Charge transfer with four strictly correlated electrons on 8 sites of a square lattice

A finite lattice model has four electrons, at most one per site. The sites are A (0,0), B (1,0), C (2,0), D (4,0), E (5,0), F (5,1), G (6,2), H (5,3):

  A B C   D E
            F
              G
            H

The Coulomb pair energy 60/r is rounded to w = 60, 42, 30, 27, 21, 20, 19, 15, 15, 14, 13, 12, 12, 11, 10, 9 at squared distances r² = 1, 2, 4, 5, 8, 9, 10, 16, 17, 18, 20, 25, 26, 29, 34, 40. For 0 ≤ x ≤ 0.8 the mean occupations are ρ = A 0.6, B 0.8 − x, C 0.6, D 0.8 − x, E 0.5, F x, G 0.1 + x, H 0.6. A plan is a mixture of configurations (lists of occupied sites) with these means, and V(x) is the least mean repulsion of any plan.

The pair energies are
   B  C  D  E  F  G  H
A 60 30 15 12 12  9 10
B    60 20 15 15 11 12
C       30 20 19 13 14
D          60 42 21 19
E             60 27 20
F                42 30
G                   42

Lower bounds. For a potential u on the sites, let c be the least of repulsion minus summed u over the 70 configurations. Averaging over a plan gives V(x) ≥ c + Σ u_i ρ_i(x), a line of slope u_F + u_G − u_B − u_D. Each u below is optimal at the stated x, and a configuration that attains c is in brackets.
1. At x = 0, u = (36, 73, 55, 60, 46, 28, 0, 0) has c = 182 − 215 = −33 (ABDE) and Σuρ = 184 − 105x, so V ≥ 151 − 105x.
2. At x = 0.8, u = (0, 7, 16, 32, 53, 77, 53, 35) has c = 125 − 146 = −21 (ACFG) and Σuρ = 93.6 + 91x, so V ≥ 72.6 + 91x.
3. Lines 1 and 2 cross at x = 0.4, where u = (0, 10, 19, 32, 34, 43, 30, 25) has c = 111 − 83 = 28 (ACEG) and Σuρ = 80 + 31x, so V ≥ 108 + 31x.
4. Lines 1 and 3 cross at x ≈ 0.32, where u = (11, 46, 28, 16, 9, 18, 5, 0) has c = 136 − 78 = 58 (ABDG) and Σuρ = 78 − 39x, so V ≥ 136 − 39x.
5. Lines 2 and 3 cross at x = 0.59, where u = (0, 10, 19, 32, 46, 60, 35, 25) has c = 111 − 100 = 11 (ACEG) and Σuρ = 86.5 + 53x, so V ≥ 97.5 + 53x.
6. Lines 1 and 4 cross at x ≈ 0.23, where u = (26, 61, 43, 48, 41, 33, 5, 0) has c = 164 − 168 = −4 (ABDF) and Σuρ = 149.6 − 71x, so V ≥ 145.6 − 71x.
7. Lines 3 and 5 cross at x ≈ 0.48, where u = (0, 10, 19, 32, 34, 48, 35, 25) has c = 111 − 88 = 23 (ACEG) and Σuρ = 80.5 + 41x, so V ≥ 103.5 + 41x.
8. Lines 2 and 5 cross at x ≈ 0.66, where u = (0, 8, 17, 33, 49, 73, 48, 35) has c = 125 − 138 = −13 (ACFG) and Σuρ = 93.3 + 80x, so V ≥ 80.3 + 80x.
9. Lines 1 and 6 cross at x ≈ 0.16, where u = (26, 61, 43, 48, 36, 28, 0, 0) has c = 164 − 163 = 1 (ABDF) and Σuρ = 146.6 − 81x, so V ≥ 147.6 − 81x.
10. Lines 5 and 8 cross at x ≈ 0.64, where u = (0, 8, 17, 33, 49, 63, 38, 25) has c = 111 − 104 = 7 (ACEG) and Σuρ = 86.3 + 60x, so V ≥ 93.3 + 60x.
11. Lines 1 and 9 cross at x ≈ 0.14, where u = (36, 71, 53, 58, 46, 28, 0, 0) has c = 182 − 211 = −29 (ABDE) and Σuρ = 179.6 − 101x, so V ≥ 150.6 − 101x.

Upper bounds. At both ends, and wherever the highest line changes, a plan attains it:
x = 0: 0.3 ABDE + 0.2 ACDH + 0.2 BCEH + 0.1 ABDH + 0.1 BCDG + 0.1 BCDH costs 0.3·182 + 0.2·118 + 0.2·141 + 0.1·136 + 0.1·155 + 0.1·155 = 151.
Lines 1 and 11, x = 0.4/4 = 0.1: 0.3 BCEH + 0.2 ACDH + 0.1 ABDE + 0.1 ABDF + 0.1 ABDG + 0.1 ACDG + 0.1 BDEH costs 0.3·141 + 0.2·118 + 0.1·182 + 0.1·164 + 0.1·136 + 0.1·118 + 0.1·146 = 140.5.
Lines 11 and 9, x = 3/20 = 0.15: 0.25 BCEH + 0.15 ABDF + 0.15 ACDG + 0.15 BDEH + 0.1 ABDG + 0.1 ACDH + 0.1 ACEH costs 0.25·141 + 0.15·164 + 0.15·118 + 0.15·146 + 0.1·136 + 0.1·118 + 0.1·106 = 135.45.
Lines 9 and 6, x = 2/10 = 0.2: 0.2 ACDG + 0.2 ACEH + 0.2 BCEH + 0.1 ABDF + 0.1 ABDG + 0.1 BDEH + 0.1 BDFH costs 0.2·118 + 0.2·106 + 0.2·141 + 0.1·164 + 0.1·136 + 0.1·146 + 0.1·138 = 131.4.
Lines 6 and 4, x = 9.6/32 = 0.3: 0.3 ACEH + 0.3 BDFH + 0.1 ABDG + 0.1 ACDG + 0.1 ACEG + 0.1 BCEG costs 0.3·106 + 0.3·138 + 0.1·136 + 0.1·118 + 0.1·111 + 0.1·146 = 124.3.
Lines 4 and 3, x = 28/70 = 0.4: 0.4 ACEG + 0.3 BDFH + 0.1 ACEH + 0.1 ACFH + 0.1 BDGH costs 0.4·111 + 0.3·138 + 0.1·106 + 0.1·115 + 0.1·125 = 120.4.
Lines 3 and 7, x = 4.5/10 = 0.45: 0.4 ACEG + 0.25 BDFH + 0.15 ACFH + 0.05 ADFH + 0.05 BDGH + 0.05 BEGH + 0.05 CEGH costs 0.4·111 + 0.25·138 + 0.15·115 + 0.05·128 + 0.05·125 + 0.05·127 + 0.05·136 = 121.95.
Lines 7 and 5, x = 6/12 = 0.5: 0.3 ACEG + 0.2 BDFH + 0.1 ACFG + 0.1 ACFH + 0.1 ADFH + 0.1 BEGH + 0.1 CEGH costs 0.3·111 + 0.2·138 + 0.1·125 + 0.1·115 + 0.1·128 + 0.1·127 + 0.1·136 = 124.
Lines 5 and 10, x = 4.2/7 = 0.6: 0.3 ACFG + 0.2 ADFH + 0.2 CEGH + 0.1 ACEG + 0.1 BEFH + 0.1 BEGH costs 0.3·125 + 0.2·128 + 0.2·136 + 0.1·111 + 0.1·152 + 0.1·127 = 129.3.
Lines 10 and 8, x = 13/20 = 0.65: 0.35 ACFG + 0.25 CEGH + 0.1 ADFH + 0.1 AEFH + 0.1 BEGH + 0.05 ADFG + 0.05 BEFH costs 0.35·125 + 0.25·136 + 0.1·128 + 0.1·144 + 0.1·127 + 0.05·141 + 0.05·152 = 132.3.
Lines 8 and 2, x = 7.7/11 = 0.7: 0.3 ACFG + 0.2 AEFH + 0.2 CEGH + 0.1 ADFG + 0.1 BEGH + 0.1 CFGH costs 0.3·125 + 0.2·144 + 0.2·136 + 0.1·141 + 0.1·127 + 0.1·160 = 136.3.
x = 0.8: 0.3 CFGH + 0.2 ACFG + 0.2 AEFG + 0.1 AEFH + 0.1 AEGH + 0.1 CEGH costs 0.3·160 + 0.2·125 + 0.2·162 + 0.1·144 + 0.1·120 + 0.1·136 = 145.4.
Mixing neighbouring plans attains it in between, so V is exact throughout. Its greatest sag below its end-to-end chord is 27.8, and relative to that the largest gap was 41% with 2 lines, 21% with 3, 8.9% with 4, 8.4% with 5, 1.8% with 6 or 7, 1.5% with 8, 0.93% with 9 and 0.60% with 10.

At a kink two potentials are optimal, so their difference stops a combination of counts n from fluctuating:
x | slope | in every optimal plan
0.1 | −105 → −101 | n(BCD) = 2
0.15 | −101 → −81 | n(FGH) = 1
0.2 | −81 → −71 | n(EFG) = 1
0.3 | −71 → −39 | 15n(GH) − 17n(DE) = −2
0.4 | −39 → 31 | 61n(B) + 36n(A) + 34n(C) + 9n(D) = 70, and also n(AB) = 1
0.45 | 31 → 41 | n(FG) = 1
0.5 | 41 → 53 | n(EF) = 1
0.6 | 53 → 60 | 5n(BC) + 3n(AH) + 2n(D) = 8, and also n(BCD) = 1
0.65 | 60 → 80 | n(FGH) = 2
0.7 | 80 → 91 | 6n(G) + 5n(EF) + n(AH) = 12, and also n(AGH) = 2
For any bias b between −39 and 31, V(x) − bx is least at x = 0.4.